Quantum free energy of a well with a radial sextic term at T = 1/2

With ħ and Boltzmann's constant 1, H = (p_x² + p_y²)/2 + V on the whole plane, and V = −x² + (1/2)(x² + y²)³. Bound F = −T ln Z, where Z = tr e^(−H/T).

Bounds are rounded outwards (lower ones down, upper ones up), and the gaps between them come from the printed numbers, unless stated otherwise.

Expanded, V = (1/2)x⁶ + (3/2)x⁴y² + (3/2)x²y⁴ + (1/2)y⁶ − x².

Take a Gaussian state centred at 0 with covariances [7/25, 0; 0, 6/25] in position and [1, 0; 0, 8/7] in momentum. By Wick, ⟨x⁶⟩ ≈ 0.32928, ⟨x⁴y²⟩ ≈ 0.056448, ⟨x²y⁴⟩ ≈ 0.048384, ⟨y⁶⟩ ≈ 0.20736 and ⟨x²⟩ ≈ 0.2800, so ⟨H⟩ ≈ 1.07143 + 0.16464 + 0.08467 + 0.07258 + 0.10368 − 0.28000 ≈ 1.21700. The covariances' product has eigenvalues (n + ½)² = 48/175, 7/25, and those Bose occupations give the entropy S = Σ[(n + 1)ln(n + 1) − n ln n] ≈ 0.24538. Any state has ⟨H⟩ − TS ≥ F (Gibbs–Bogoliubov), so F ≤ 1.0944.

Oscillator states |n,m⟩ of frequencies 9/5 and 11/5 have ⟨H⟩ ≈ 0.2143347n³ + 0.3156566n²m + 0.2582645nm² + 0.1173929m³ + 0.4793303n² + 0.5739210nm + 0.3052216m² + 1.060074n + 1.621746m + 1.114498, whose lowest values are 1.114, 2.868, 3.159, 6.060, 6.518, 6.867. By Peierls's inequality their Boltzmann factors sum to at most Z, so all those with n, m ≤ 17 together give F ≤ 1.0917.

From below, V = (1/2)x² + (3/2)y² − 1 + P with P = ((1/2)x² + (1/2)y² + 1)(x² + y² − 1)² ≥ 0. Dropping P lowers every level, and leaves a harmonic well with floor −1 and ω² = 1, 3. The floor plus Σ T ln(2 sinh(ω/2T)), about −1.0000 + 0.4273 + 0.8501, gives F ≥ 0.2774.

Golden–Thompson, tr e^(A+B) ≤ tr e^A e^B, puts F above its classical value: Z ≤ (T/2π) ∫e^(−V/T). The first factor is 0.079577, and interval arithmetic puts the integral at most 5.677, so F ≥ 0.3973.

Jensen's inequality for paths about their centroid (Feynman–Hibbs) smears V with variance 1/(12T) = 1/6 into (1/2)x⁶ + (3/2)x⁴y² + (3/2)x²y⁴ + (1/2)y⁶ + (3/2)x⁴ + 3x²y² + (3/2)y⁴ + y² − 1/18. The same formula then bounds Z from below, with an integral of at least 1.2885, so F ≤ 1.1388.

Another split, picked for its gap in a larger basis, is V = 5x² + 6y² − 8 + P with P = ((1/2)x² + (1/2)y² + 2)(x² + y² − 2)². Now keep P, and let Π project on the harmonic well's states of few quanta. The levels of ΠHΠ bound F from above. Replacing P by the smaller PΠ(ΠPΠ)⁻¹ΠP (Bazley–Fox) bounds it from below, and changes only finitely many harmonic levels, so the rest sum exactly. Gaps are relative to the estimated mean energy above V's minimum, Δ ≈ 1.67.
quanta | states | F ≥ | F ≤ | gap/Δ | time
1 | 3 | 0.257 | 1.550 | 77% | <0.01 s
2 | 6 | 0.927 | 1.024 | 5.8% | <0.01 s
4 | 15 | 0.959 | 0.984 | 1.5% | <0.01 s
6 | 28 | 0.9668 | 0.9707 | 0.23% | <0.01 s
8 | 45 | 0.9673 | 0.9686 | 0.078% | 0.01 s
12 | 91 | 0.967608 | 0.967687 | 0.0047% | 0.03 s
16 | 153 | 0.9676217 | 0.9676264 | 0.00028% | 0.06 s
22 | 276 | 0.9676224 | 0.9676231 | 4.2×10⁻⁵% | 0.2 s
With 28 states the first levels lie in [1.005, 1.007], [2.44, 2.48], [2.90, 2.94], [4.67, 4.71], [4.80, 4.84], [5.61, 5.65]. With the first split, 45 states would leave an unrounded gap of 3.7% of Δ. That split's harmonic bound beats the first row's lower bound.

These are the bounds on F over a range of temperatures, with each simple method's parameters chosen anew.
T | harmonic: F ≥ | classical: F ≥ | 276 states | Gaussian: F ≤ | Peierls: F ≤ | Hibbs: F ≤
1 | −0.237 | 0.185 | [0.635, 0.636] | 0.851 | 0.816 | 0.698
1/2 | 0.277 | 0.397 | [0.967, 0.968] | 1.095 | 1.092 | 1.139
1/4 | 0.375 | 0.260 | [1.004, 1.005] | 1.113 | 1.115 | 1.759
1/8 | 0.386 | 0.043 | [1.005, 1.006] | 1.113 | 1.114 | 7.395